An electron in a disc with a harmonic potential and a Neumann wall: local-energy bounds

In effective atomic units, H = −½∇² + 512r² acts in the 2D continuum region r < 0.25, with ∂ψ/∂r = 0 at r = 0.25. States go as e^(imφ). Bound E, the second level with m = 0, from both sides. Levels are counted within that sector.

Bounds, including intermediate ones, are rounded outwards (lower ones down, upper ones up). Gaps and shortfalls come from the printed numbers.

Since 512r² ≥ 0, and the second level without it is at least 117.4, E ≥ 117.4.

Put r = 0.25x and write the radial function as f(x). On 0 < x < 1,
  Hf = [−8x f″ − 8f′ + 32x³ f]/x.
The boundary condition is f′(1) = 0. Any such f with one simple node and a bounded local energy e = Hf/f is the second eigenfunction of H − e, with eigenvalue 0, so E lies between the extremes of e. The node is put at x = 3/5. For e to stay finite, f needs f′(0) = 0 and f″(3/5) = −(5/3)f′(3/5).

The simplest choice is f = 1161 − 6750x² + 7000x³ − 1875x⁴ = (3 − 5x)(387 + 645x − 1175x² + 375x³). Then e = (72000 − 48000x + 12384x² + 20640x³ − 37600x⁴ + 12000x⁵)/(387 + 645x − 1175x² + 375x³), which is least near x = 0.56 and greatest at x = 0, so 111.2 ≤ E ≤ 8000/43.

Degree 6 allows:
  f = (3 − 5x)(63 + 105x − 86x² − 180x³ + 183x⁴ − 45x⁵) = 189 − 783x² − 110x³ + 1449x⁴ − 1050x⁵ + 225x⁶,
  f′ = −1566x − 330x² + 5796x³ − 5250x⁴ + 1350x⁵,
  f″ = −1566 − 660x + 17388x² − 21000x³ + 6750x⁴,
  x·Hf = 25056x + 7920x² − 179424x³ + 210000x⁴ − 89856x⁵ − 3520x⁶ + 46368x⁷ − 33600x⁸ + 7200x⁹,
  e = (8352 + 16560x − 32208x² + 16320x³ − 2752x⁴ − 5760x⁵ + 5856x⁶ − 1440x⁷)/(63 + 105x − 86x² − 180x³ + 183x⁴ − 45x⁵).
Expand both polynomials in x^j(1 − x)^(7 − j):
j | numerator | denominator | ratio
0 | 8352 | 63 | 132.6
1 | 75024 | 546 | 137.4
2 | 242544 | 1867 | 129.9
3 | 396000 | 3170 | 124.9
4 | 363968 | 2908 | 125.2
5 | 185616 | 1462 | 127.0
6 | 48144 | 380 | 126.7
7 | 4928 | 40 | 123.2
The denominators are positive, so f has no other zero and e is a weighted mean of the ratios. Rows 7 and 1, rounded outwards, prove 123.2 ≤ E ≤ 137.5. Subdivision sharpens that to 123.2 ≤ E ≤ 134.0, with e least at x = 1.

The next level in the sector is Δ ≈ 276 higher. Polynomials that share a numerical solution's node, near x = 0.6058, are fitted to flatten e about its energy. Checked exactly, they give:
degree | lower | upper | gap/Δ | seconds
6 | 126.8 | 129.9 | 0.011 | 0.01
8 | 128.566 | 128.654 | 3.2e-4 | 0.02
10 | 128.6103 | 128.6118 | 5.4e-6 | 0.03
12 | 128.611079 | 128.611096 | 6.2e-8 | 0.04

At E ≈ 128.6 the eigenfunction's series begins 1 − 4.02x² + 4.29x⁴, and f/189 begins 1 − 4.14x² − 0.582x³ + 7.67x⁴ − 5.56x⁵. The printed f of degree 6 has ⟨r⟩ ≈ 0.1284, against 0.1270 for the eigenfunction (both uncertified). Its bounds are 0.039 Δ apart, while its mean energy is only 6.5e-5 Δ below E (from unrounded values). With the node held at 3/5, the fit of degree 12 gives only 123.9 ≤ E ≤ 132.0, a gap of 0.029 Δ. The comparison bound falls short of the best upper bound by 0.041 Δ (potential's minimum).

Local-energy bounds on the lowest level at four values of m:
m | lower | upper
0 | 15.31 | 15.32
1 | 46.41 | 46.42
2 | 95.99 | 96.01
3 | 163.90 | 163.91
So E lies above the lowest levels of m = 0, 1 and 2, and below every level of m = 3.